Levels of a potential that changes its power, bounded by its classical partition function

In the continuum in three dimensions, H = −∇² + V(r) (ħ = 1, mass ½), with V(r) = 4r√(1 + r²). Bound the lowest level E for ℓ = 0, 1, 2, 3, 6, 8 and 9, from integrals of the Boltzmann factor e^(−tV). Errors, in brackets, are relative to the kinetic energy.

Bounds are rounded outwards (lower ones down, upper ones up). Errors come from the printed numbers, unless stated otherwise.

Dividing out r^ℓ makes each of these levels a ground state in D = 3 + 2ℓ dimensions. There the classical partition function is Z = cJ/t^(D/2), with J = ∫r^(D−1) e^(−tV) dr and c = 2^(1−D)/Γ(D/2). Golden–Thompson gives e^(−tE) ≤ Z for every t (Symanzik's bound). One can instead bound the kinetic energy by the density's entropy (log-Sobolev), and then use Gibbs' variational principle. That raises the bound to E ≥ (D ln(e/2) − ln Z)/t, which is exact for an oscillator. For comparison, Hardy's inequality gives E ≥ min[V + 0.25(D − 2)²/r²]. From above, ψ = e^(−tV/2) has the energy ⟨V⟩ + 0.25t²⟨V′²⟩, where V′ = 4(1 + 2r²)/√(1 + r²). Integrals are enclosed in interval arithmetic, and errors are measured from the middle of a validated node count's interval.

For ℓ = 0, D = 3, c = 1/(2√π) and 7.44328 < E < 7.44329, with a kinetic energy near 3.14.
- Hardy's inequality gives the minimum of V + 0.25/r², at r ≈ 0.46, so E ≥ 3.2 (135%).
- Symanzik, at t = 0.63: J ≈ 0.04711 and ln Z ≈ −3.628, so E ≥ 5.75 (54%).
- Log-Sobolev, at t = 0.48: J ≈ 0.0833521, so tE is at least about 0.92056 + 2.64924, and E ≥ 7.4370 (0.20%). Numerically, Gibbs' step causes 82% of the unrounded error.
- The trial state, at t = 0.47: ⟨V⟩ ≈ 4.3416 and ⟨V′²⟩ ≈ 56.8637, so E ≤ 7.482 (1.2%).

The log-Sobolev bound in the other sectors:
ℓ | c | t | J | ln Z | lower
1 | 1/(12√π) | 0.49 | 0.0555445 | −4.16447 | 11.6300 (0.046%)
2 | 1/(120√π) | 0.493 | 0.06582317 | −5.605279 | 15.72667 (0.013%)
3 | 1/(1680√π) | 0.495 | 0.1111519 | −7.031383 | 19.78395 (0.0050%)
6 | 1/(17297280√π) | 0.498 | 2.1006429 | −11.2675173 | 31.868091 (0.00055%)
8 | 1/(17643225600√π) | 0.4988 | 32.740436 | −14.0696462 | 39.895448 (0.00019%)
9 | 1/(670442572800√π) | 0.499 | 154.41924 | −15.4648312 | 43.905291 (0.00012%)

The other two lower bounds, the trial state's upper bound, and the true level with its uncertified kinetic energy:
ℓ | Hardy | Symanzik | trial state | E between | ⟨T⟩
1 | 7.57 (79%) | 8.90 (53%) | 11.645 (0.25%) | 11.63233 and 11.63234 | 5.12
2 | 11.70 (57%) | 11.96 (53%) | 15.7323 (0.066%) | 15.727598 and 15.727599 | 7.10
3 | 15.77 (44%) | 14.97 (53%) | 19.7865 (0.023%) | 19.784405 and 19.784406 | 9.08
6 | 27.8 (27%) | 23.9 (53%) | 31.86850 (0.0022%) | 31.8681743 and 31.8681744 | 15.1
8 | 35.8 (22%) | 29.8 (53%) | 39.89563 (0.00077%) | 39.8954838 and 39.8954839 | 19.0
9 | 39.9 (19%) | 32.7 (53%) | 43.905406 (0.00043%) | 43.9053157 and 43.9053159 | 21.0

Hardy beats Symanzik for ℓ = 3, 6, 8 and 9, but never beats log-Sobolev here.